Extinction rate of a population with splitting and drift

Each site of an infinite chain is empty (0) or holds a particle (1). Strings of adjacent sites change as follows:
1 → 0 at rate 1
010 → 101 at rate 0.75
01 → 10 at rate 0.5
Bound the gap α above the empty state: the supremum of the rates at which the mean particle number decays exponentially from every finite start.

Bounds are rounded outwards (lower ones down, upper ones up). Percentages come from the printed bounds.

Let [w] count the occurrences of a pattern w, with * for any site, and let a prime denote the expected rate of change. Empty sites can be eliminated, as in [10] = [1] − [11]. Then
[1]′ = −0.25[1] − 1.5[11] + 0.75[111]
[11]′ = −2.5[11] + 2[1*1] − 1.5[111] − 0.75[1*11] − 0.75[11*1] + 1.5[1111]
[1*1]′ = 0.75[1] − [11] − 4.5[1*1] + 2.25[111] + 2[1**1] − 0.5[1*11] + 0.5[11*1] − 1.5[1111] − 0.75[1**11] + 0.75[1*111] − 0.75[11**1] + 0.75[111*1]
[111]′ = −3.5[111] + 0.75[1*11] + 1.25[11*1] − 1.5[1111] − 1.5[11*11] + 1.5[11111]

Lower bounds. These equations need not close. It is enough to find a combination F, at least a multiple of the particle number, with F′ ≤ −γF in every finite configuration; then α ≥ γ.
- F = [1] has F′ = −0.25[1] − 1.5[11] + 0.75[111]. On the configurations 1, 11, 101, 111, 1001, 1011, 1101, 1111, −F′/F is 0.25, 1.00, 0.25, 1.00, 0.25, 0.75, 0.75, 1.00. In general −F′ − 0.25F = 0.75[11] + 0.75[011] ≥ 0, so α ≥ 0.25.
- F = 30[1] − 15[11] − 7[1*1] + 7[111] = 15[1] + 8[01] + 7[001] has F′ = −12.75[1] − 0.5[11] + 1.5[1*1] + 4.75[111] − 14[1**1] + 20[1*11] + 16.5[11*1] − 22.5[1111] + 5.25[1**11] − 5.25[1*111] + 5.25[11**1] − 10.5[11*11] − 5.25[111*1] + 10.5[11111]. On the configurations 1, 11, 101, 111, 1001, 1011, 1101, 1111, −F′/F is 0.43, 0.58, 0.45, 0.55, 0.66, 0.46, 0.51, 0.53. In general −F′ − 0.42F = 0.02[1] + 0.13[001] + 0.68[111] + 0.75[0011] + 1.57[0101] + 8.75[1001] + 0.93[1100] + 5.25[00011] + 5.25[01001] ≥ 0, so α ≥ 0.42.

Upper bounds. Ending the process once its particles span more than 3 sites only speeds the decay. The shapes 1, 11, 101, 111 then have the generator G = [[−1.75,0,0.75,0], [2,−2.5,0.5,0], [2,0.5,−4.5,0], [0,2,1,−3.5]]. The vector f = (19, 33, 16, 34) has −Gf = (21.25, 36.5, 17.5, 37) ≤ 1.12f, so α ≤ 1.12. Widths 2, 4, 6, 9, 12 with f optimized give 1.75, 0.791, 0.582, 0.508, 0.4912 (the last in 3 s).

An F with F′ ≥ −γF likewise gives α ≤ γ. Linear programs over the patterns up to each length, verified in integers, give:
length | α ≥ | α ≤ | seconds
1 | 0.250 | 1.00 | 0.2
2 | 0.250 | 0.831 | 0.2
3 | 0.430 | 0.670 | 0.2
4 | 0.465 | 0.578 | 0.2
5 | 0.4811 | 0.535 | 0.3
6 | 0.4850 | 0.515 | 0.6
8 | 0.4862 | 0.4962 | 10

So 0.4862 ≤ α ≤ 0.4912, a width of 1.0% of the upper bound. Counts of single sites reach 51% of the upper bound.